Lower bounds from smaller clusters, for charges (+2, +1, −1, −2) of masses (∞, 1, 1, 1)

Four point charges move in continuous three-dimensional space, with H = Σ pᵢ²/2mᵢ + Σᵢ<ⱼ qᵢqⱼ/rᵢⱼ and ħ = 1. Particles 1 to 4 have charges +2, +1, −1, −2 and masses ∞, 1, 1, 1. E is the bottom of the spectrum. Labels such as 13 name groups of particles. Bound E by splitting H.

Bounds are rounded outwards (lower ones down, upper ones up). Gaps, and percentages of them, come from the printed numbers.

If H is split into pieces, E is at least the sum of their ground energies. An attraction −g/r with kinetic energy νk²/2, where the momentum k is conjugate to the separation, has the ground energy −g²/(2ν). An isolated pair has ν = 1/mᵢ + 1/mⱼ:
attracting pairs | g | ν | energy alone
13 | 2 | 1 | −2
14 | 4 | 1 | −8
23 | 1 | 2 | −0.25
24 | 2 | 2 | −1

Drop the repulsions (12, 34) and divide each particle's kinetic energy equally among its attractions. Rounded down, the pairs get ν₁₃ = ν₁₄ = 0.5; ν₂₃ = ν₂₄ = 1, so E ≥ −½[4/0.5 + 16/0.5 + 1/1 + 4/1] = −22.500. Better, particle 2 gives 0.2 to 23 and 0.8 to 24; 3 gives 0.8 to 13 and 0.2 to 23; 4 gives all to 14. Then ν₁₃ = ν₂₄ = 0.8; ν₁₄ = 1; ν₂₃ = 0.4, and E ≥ −½[2 × 4/0.8 + 16/1 + 1/0.4] = −14.250.

Any combination Σcₙpₙ with cⱼ − cᵢ = 1 (and c₁ = 0) is conjugate to the separation of i and j. A semidefinite program picks
k₁₃ = 0.106p₂ + p₃ + 0.004p₄, ν₁₃ = 0.879
k₁₄ = 0.149p₂ + 0.014p₃ + p₄, ν₁₄ = 0.968
k₂₃ = −0.577p₂ + 0.423p₃ − 0.019p₄, ν₂₃ = 0.639
k₂₄ = −0.832p₂ − 0.067p₃ + 0.168p₄, ν₂₄ = 1.09
To three decimals, Σνk² is 0.999p₂² + 0.998p₃² + 0.999p₄² − 0.001p₂·p₄ − 0.001p₃·p₄, and twice the kinetic energy is p₂² + p₃² + p₄². Unrounded, the latter minus the former is positive semidefinite. So E ≥ −½[4/0.879 + 16/0.968 + 1/0.639 + 4/1.09] ≥ −13.158.

A triple can also keep part of a repulsion. Each takes a positive part of the kinetic form, which fixes its three ν (rounded here, with their shares of the isolated values; the rest of each is spent in triples that lack that pair). Its energy is at least inf (hφ)/φ for its Hamiltonian h and any φ > 0 (Barta). Here log φ is a polynomial of 255 terms in compactified distances, and Bernstein expansions verify the infimum. With optimized shares:
134: potential −1.94/r₁₃ − 2/r₁₄ + 1.94/r₃₄, with ν₁₃ = 0.5661 (57%), ν₁₄ = 0.4983 (50%), ν₃₄ = 0.8472 (42%). Its pair 14 alone would have −4.014, and the triple is above −4.0355.
234: potential −0.57/r₂₃ − 0.06/r₂₄ + 0.06/r₃₄, with ν₂₃ = 1.0946 (55%), ν₂₄ = 0.3983 (20%), ν₃₄ = 0.1735 (8.7%). Its pair 23 alone would have −0.1484, and the triple is above −0.1493.
123: potential −0.06/r₁₃ − 0.43/r₂₃ + 0.06/r₁₂, with ν₁₃ = 0.2097 (21%), ν₂₃ = 0.8229 (41%), ν₁₂ = 0.2181 (22%). Its pair 23 alone would have −0.1123, and the triple is above −0.1146.
124: potential −2/r₁₄ − 1.94/r₂₄ + 1.94/r₁₂, with ν₁₄ = 0.5017 (50%), ν₂₄ = 0.8574 (43%), ν₁₂ = 0.1209 (12%). Its pair 14 alone would have −3.986, and the triple is above −4.0011.
So E ≥ −4.0355 − 0.1493 − 0.1146 − 4.0011 ≥ −8.301.

From above, the separately calculated fragments 14 + 23 give E ≤ −8.250, which 200 correlated Gaussians don't improve. Relative to that energy:
pieces | E ≥ | gap | seconds
pairs, equal shares | −22.500 | 173% | –
pairs, tuned shares | −14.250 | 73% | –
pairs, mixed momenta | −13.158 | 59% | 0.04
triples | −8.301 | 0.62% | 74
Thus −8.301 ≤ E ≤ −8.250, from the row for triples. Triples close 99% of the gap that pairs leave.

The rest is uncertified. The triples' own trial energies add up to −8.263, so up to about 75% of their gap comes from bounding them, and the rest from the splitting. With the repulsions dropped, the best triples would give about −12.9. The last column is the loss, relative to |E|, of the best splitting without that triple and its copies.
triple | loss without it
134 | 23%
234 | under 0.5%
123 | under 0.5%
124 | 20%